Concavity in a coupling for the spin-1/2 XXZ model on a graph of seven sites and twelve bonds

The bonds ⟨ij⟩ are 1–2, 1–3, 1–4, 2–5, 2–6, 3–4, 3–6, 3–7, 4–5, 4–7, 5–7, 6–7. H = Σ J [Δ SᵢᶻSⱼᶻ − SᵢˣSⱼˣ − SᵢʸSⱼʸ], in the sector whose total Sᶻ is N below its maximum. Bound the lowest eigenvalue E(Δ) over the whole range given, and at its midpoint the ground-state mean O of dH/dΔ, which is Σ J SᵢᶻSⱼᶻ.
  (a) N = 2; J = 4 on 1–2, 2–5, 2–6, 3–4, 3–7, 4–7 and 16 elsewhere; 0 ≤ Δ ≤ 4
  (b) N = 2; J = 4; 2 ≤ Δ ≤ 6
  (c) N = 2; J = 4 on 1–2, 2–5, 2–6, 3–4, 3–7, 4–7 and 16 elsewhere; 0 ≤ Δ ≤ 2

Bounds are rounded outwards (lower ones down, upper ones up). Percentages come from the rounded numbers as printed.

(a) No off-diagonal element is positive, so by Perron–Frobenius some ground state is nonnegative and has every symmetry. Up to the site permutations (1 5 6)(3 4 7) and (1 5)(3 7), the amplitudes (with their weights) are ψ₁ on ↓↓↑↑↑↑↑ (3), ψ₂ on ↓↑↓↑↑↑↑ (6), ψ₃ on ↓↑↑↑↓↑↑ (3), ψ₄ on ↓↑↑↑↑↑↓ (3), ψ₅ on ↑↓↓↑↑↑↑ (3), ψ₆ on ↑↑↓↓↑↑↑ (3). The weight w counts the configurations that share an amplitude. H is symmetric for the squared norm Σ wψ², and ⟨H⟩ = Σ wψ(Hψ)/Σ wψ². On the amplitudes, H acts as
  (Hψ)₁ = 10Δψ₁ − 4ψ₃ − 16ψ₅
  (Hψ)₂ = (−2 + 8Δ)ψ₂ − 8ψ₃ − 2ψ₄ − 2ψ₅ − 8ψ₆
  (Hψ)₃ = −4ψ₁ − 16ψ₂ − 6Δψ₃ − 16ψ₄
  (Hψ)₄ = −4ψ₂ − 16ψ₃ − 8Δψ₄ − 2ψ₅ − 16ψ₆
  (Hψ)₅ = −16ψ₁ − 4ψ₂ − 2ψ₄ + (−4 + 4Δ)ψ₅
  (Hψ)₆ = −16ψ₂ − 16ψ₄ + (−4 − 6Δ)ψ₆

For any positive ψ, the lowest level is a weighted average of the entry-by-entry ratios Hψ/ψ, as the overlap of ψ with that nonnegative ground state shows. So the least ratio is a lower bound (Barta). Barta's bound at the two ends:
  at Δ = 0, ψ = (8, 15, 22, 26, 9, 24) gives Hψ = (−232, −468, −688, −814, −276, −752) and E ≥ −94/3 ≥ −31.34
  at Δ = 4, ψ = (2, 7, 28, 45, 3, 32) gives Hψ = (−80, −366, −1512, −2434, −114, −1728) and E ≥ −2434/45 ≥ −54.09
A minimum of linear functions is concave, so in between E lies above the chord through these bounds: E ≥ −31.34 − 5.6875Δ.

The trial state (1, 3, 8, 11, 1, 9) gives
  E ≤ [−144 − 2988 − 5472 − 9438 − 162 − 7020 + (30 + 432 − 1152 − 2904 + 12 − 1458)Δ]/(3 + 54 + 192 + 363 + 3 + 243) = (−25224 − 5040Δ)/858,
so −42.715 ≤ E(2) ≤ −41.14. The midpoint's ground state is a trial state at both ends, so E(midpoint ± s) ≤ E(midpoint) ± sO. Thus (−54.09 + 41.14)/2 ≤ O ≤ (−41.14 + 31.34)/2, or −6.475 ≤ O ≤ −4.900. Numerically (uncertified) E(2) ≈ −41.172 and O ≈ −5.997, so the range is 26% of |O|.

(b) Now
  (Hψ)₁ = 4Δψ₁ − 4ψ₃ − 4ψ₅
  (Hψ)₂ = (−2 + 2Δ)ψ₂ − 2ψ₃ − 2ψ₄ − 2ψ₅ − 2ψ₆
  (Hψ)₃ = −4ψ₁ − 4ψ₂ − 4ψ₄
  (Hψ)₄ = −4ψ₂ − 4ψ₃ − 2Δψ₄ − 2ψ₅ − 4ψ₆
  (Hψ)₅ = −4ψ₁ − 4ψ₂ − 2ψ₄ + (−4 − 2Δ)ψ₅
  (Hψ)₆ = −4ψ₂ − 4ψ₄ − 4ψ₆

Barta's bound at the two ends:
  at Δ = 2, ψ = (15, 21, 26, 47, 50, 31) gives Hψ = (−184, −266, −332, −600, −638, −396) and E ≥ −396/31 ≥ −12.78
  at Δ = 6, ψ = (7, 9, 13, 41, 60, 14) gives Hψ = (−124, −166, −228, −756, −1106, −256) and E ≥ −166/9 ≥ −18.45
The chord gives E ≥ −9.945 − 1.4175Δ.

The trial state (2, 3, 4, 10, 13, 5) gives
  E ≤ [−408 − 1260 − 720 − 2220 − 3588 − 1080 + (48 + 108 − 600 − 1014)Δ]/(12 + 54 + 48 + 300 + 507 + 75) = (−9276 − 1458Δ)/996,
so −15.615 ≤ E(4) ≤ −15.16. The ends then give (−18.45 + 15.16)/2 ≤ O ≤ (−15.16 + 12.78)/2, or −1.645 ≤ O ≤ −1.190. Numerically E(4) ≈ −15.176 and O ≈ −1.464, so the range is 31% of |O|.

(c) Now
  (Hψ)₁ = 10Δψ₁ − 4ψ₃ − 16ψ₅
  (Hψ)₂ = (−2 + 8Δ)ψ₂ − 8ψ₃ − 2ψ₄ − 2ψ₅ − 8ψ₆
  (Hψ)₃ = −4ψ₁ − 16ψ₂ − 6Δψ₃ − 16ψ₄
  (Hψ)₄ = −4ψ₂ − 16ψ₃ − 8Δψ₄ − 2ψ₅ − 16ψ₆
  (Hψ)₅ = −16ψ₁ − 4ψ₂ − 2ψ₄ + (−4 + 4Δ)ψ₅
  (Hψ)₆ = −16ψ₂ − 16ψ₄ + (−4 − 6Δ)ψ₆

Barta's bound at the two ends:
  at Δ = 0, ψ = (8, 15, 22, 26, 9, 24) gives Hψ = (−232, −468, −688, −814, −276, −752) and E ≥ −94/3 ≥ −31.34
  at Δ = 2, ψ = (4, 13, 35, 50, 5, 40) gives Hψ = (−140, −528, −1444, −2062, −196, −1648) and E ≥ −1444/35 ≥ −41.26
The chord gives E ≥ −31.34 − 4.96Δ.

The trial state (1, 3, 6, 8, 1, 7) gives
  E ≤ [−120 − 2304 − 3240 − 5328 − 144 − 4284 + (30 + 432 − 648 − 1536 + 12 − 882)Δ]/(3 + 54 + 108 + 192 + 3 + 147) = (−15420 − 2592Δ)/507,
so −36.300 ≤ E(1) ≤ −35.52. The ends then give (−41.26 + 35.52) ≤ O ≤ (−35.52 + 31.34), or −5.740 ≤ O ≤ −4.180. Numerically E(1) ≈ −35.544 and O ≈ −5.156, so the range is 30% of |O|.